The mixture A₄B₃C₃ in a three-dimensional trap, with Coulomb forces

Four bosons A of mass 1, three bosons B of mass 2 and three bosons C of mass 4 move in ℝ³, each with p²/2m + ½mx² (ħ = ω = 1). A pair at distance r has V = 0.1/r for AA, V = 0.2/r for AB, V = 0.3/r for AC, V = 0.4/r for BB, V = 0.6/r for BC and V = 0.9/r for CC. E is the ground-state energy.

Bounds, including those on the pairs' levels, are rounded outwards (lower ones down, upper ones up). The gap and its percentage come from the printed numbers.

The total mass is 4 + 6 + 12 = 22. Post's identity makes H − 3/2 a sum of pair terms ½wp² + ½kr² + V, with k = mm′/22 and w = (m + m′)²/(22mm′). Bazley's projection certifies their levels.
pair | number | k | w | √(wk) | first order | level ≥
AA | 6 | 1/22 | 2/11 | 0.09091 | 0.1364 + 0.0798 | 0.2087
AB | 12 | 1/11 | 9/44 | 0.13636 | 0.2045 + 0.1843 | 0.3645
AC | 12 | 2/11 | 25/88 | 0.22727 | 0.3409 + 0.3028 | 0.6042
BB | 3 | 2/11 | 2/11 | 0.1818 | 0.2727 + 0.4514 | 0.6315
BC | 9 | 4/11 | 9/44 | 0.2727 | 0.4091 + 0.7818 | 1.0147
CC | 3 | 8/11 | 2/11 | 0.36364 | 0.5455 + 1.4362 | 1.5898
So E ≥ 1.5 + 6 × 0.2087 + 12 × 0.3645 + 12 × 0.6042 + 3 × 0.6315 + 9 × 1.0147 + 3 × 1.5898 = 30.1728.

The internal kinetic energy of A₄, B₃ and C₃ can be reshared, since any normalized mix of pᵢ − P/N, pⱼ − P′/N′ and two species' relative momentum is conjugate to r, with P and P′ their total momenta. A share s from N bosons of total mass M gives like pairs w = 4s/M, and n unlike pairs √w = Σ√(s(N − 1)²/Mn) + √((M + M′)²/22MM′n). A gives 0.21 (was 2/11) to AA, 0.26 (was 3/11) to AB and 0.53 (was 6/11) to AC; B gives 0.22 (was 2/11) to AB, 0.27 (was 3/11) to BB and 0.51 (was 6/11) to BC; C gives 0.23 (was 2/11) to AC, 0.27 (was 3/11) to BC and 0.5 (was 6/11) to CC (1.4 s to optimize).
pair | w, rounded down | √(wk) | first order | level ≥
AA | 0.21 × 1 ≥ 0.21000 | 0.09770 | 0.1466 + 0.0770 | 0.2170
AB | [√(0.26 × 3/16) + √(0.22 × 1/18) + √(25/1584)]² ≥ 0.20882 | 0.1378 | 0.2067 + 0.1833 | 0.3661
AC | [√(0.53 × 3/16) + √(0.23 × 1/36) + √(2/99)]² ≥ 0.28869 | 0.2291 | 0.3437 + 0.3016 | 0.6063
BB | 0.27 × 2/3 ≥ 0.18000 | 0.1809 | 0.2714 + 0.4525 | 0.6305
BC | [√(0.51 × 2/27) + √(0.27 × 1/27) + √(1/44)]² ≥ 0.19813 | 0.2684 | 0.4026 + 0.7880 | 1.0104
CC | 0.5 × 1/3 ≥ 0.16666 | 0.3481 | 0.5222 + 1.4678 | 1.5748
Now E ≥ 1.5 + 6 × 0.2170 + 12 × 0.3661 + 12 × 0.6063 + 3 × 0.6305 + 9 × 1.0104 + 3 × 1.5748 = 30.1803.

From above take exp(−½Σar²), with a = 0.036 for AA, 0.065 for AB, 0.13 for AC, 0.1 for BB, 0.19 for BC and 0.28 for CC. A pair has ⟨r²⟩ = (3/2)R and ⟨1/r⟩ = 2/√(πR), where R is its resistance in a network of conductances a. Modes within A have stiffness 4 × 0.036 + 3 × 0.065 + 3 × 0.13 = 0.729, within B have stiffness 4 × 0.065 + 3 × 0.1 + 3 × 0.19 = 1.13 and within C have stiffness 4 × 0.13 + 3 × 0.19 + 3 × 0.28 = 1.93. Energies are rounded up.
pair | R | (3/4)a(1/m + 1/m′) | (3/4)kR | ⟨V⟩ | all such pairs
AA | 2/0.729 ≈ 2.743 | 0.0540 | 0.0936 | 0.0682 | 1.2948
AB | (3/4)/0.729 + (2/3)/1.13 + 1/1.596 ≈ 2.245 | 0.0732 | 0.1531 | 0.1507 | 4.5240
AC | (3/4)/0.729 + (2/3)/1.93 + 1/2.0957 ≈ 1.8514 | 0.1219 | 0.2525 | 0.2488 | 7.4784
BB | 2/1.13 ≈ 1.770 | 0.0750 | 0.2414 | 0.3393 | 1.9671
BC | (2/3)/1.13 + (2/3)/1.93 + 1/2.230 ≈ 1.38382 | 0.1069 | 0.3775 | 0.5756 | 9.5400
CC | 2/1.93 ≈ 1.03627 | 0.1050 | 0.5653 | 0.9977 | 5.0040
With the centre of mass, E ≤ 31.3083.

So 30.1803 ≤ E ≤ 31.3083. The gap 1.1280 is 7.8% of the trial state's Σ|⟨V⟩| = 14.4, and resharing gained little. Gaussians of the unrounded widths overshoot the reshared levels by totals of 0.0132 for AA, 0.0894 for AB, 0.1434 for AC, 0.0794 for BB, 0.4507 for BC and 0.3265 for CC, leaving 0.0254 for the trial state's extra kinetic energy and rounding.

Scaling every V gives:
V for AB | A's share to AB | Post | reshared | upper
0.04/r | 0.27 | 18.586 | 18.591 | 18.664
0.8/r | 0.27 | 60.072 | 60.074 | 66.534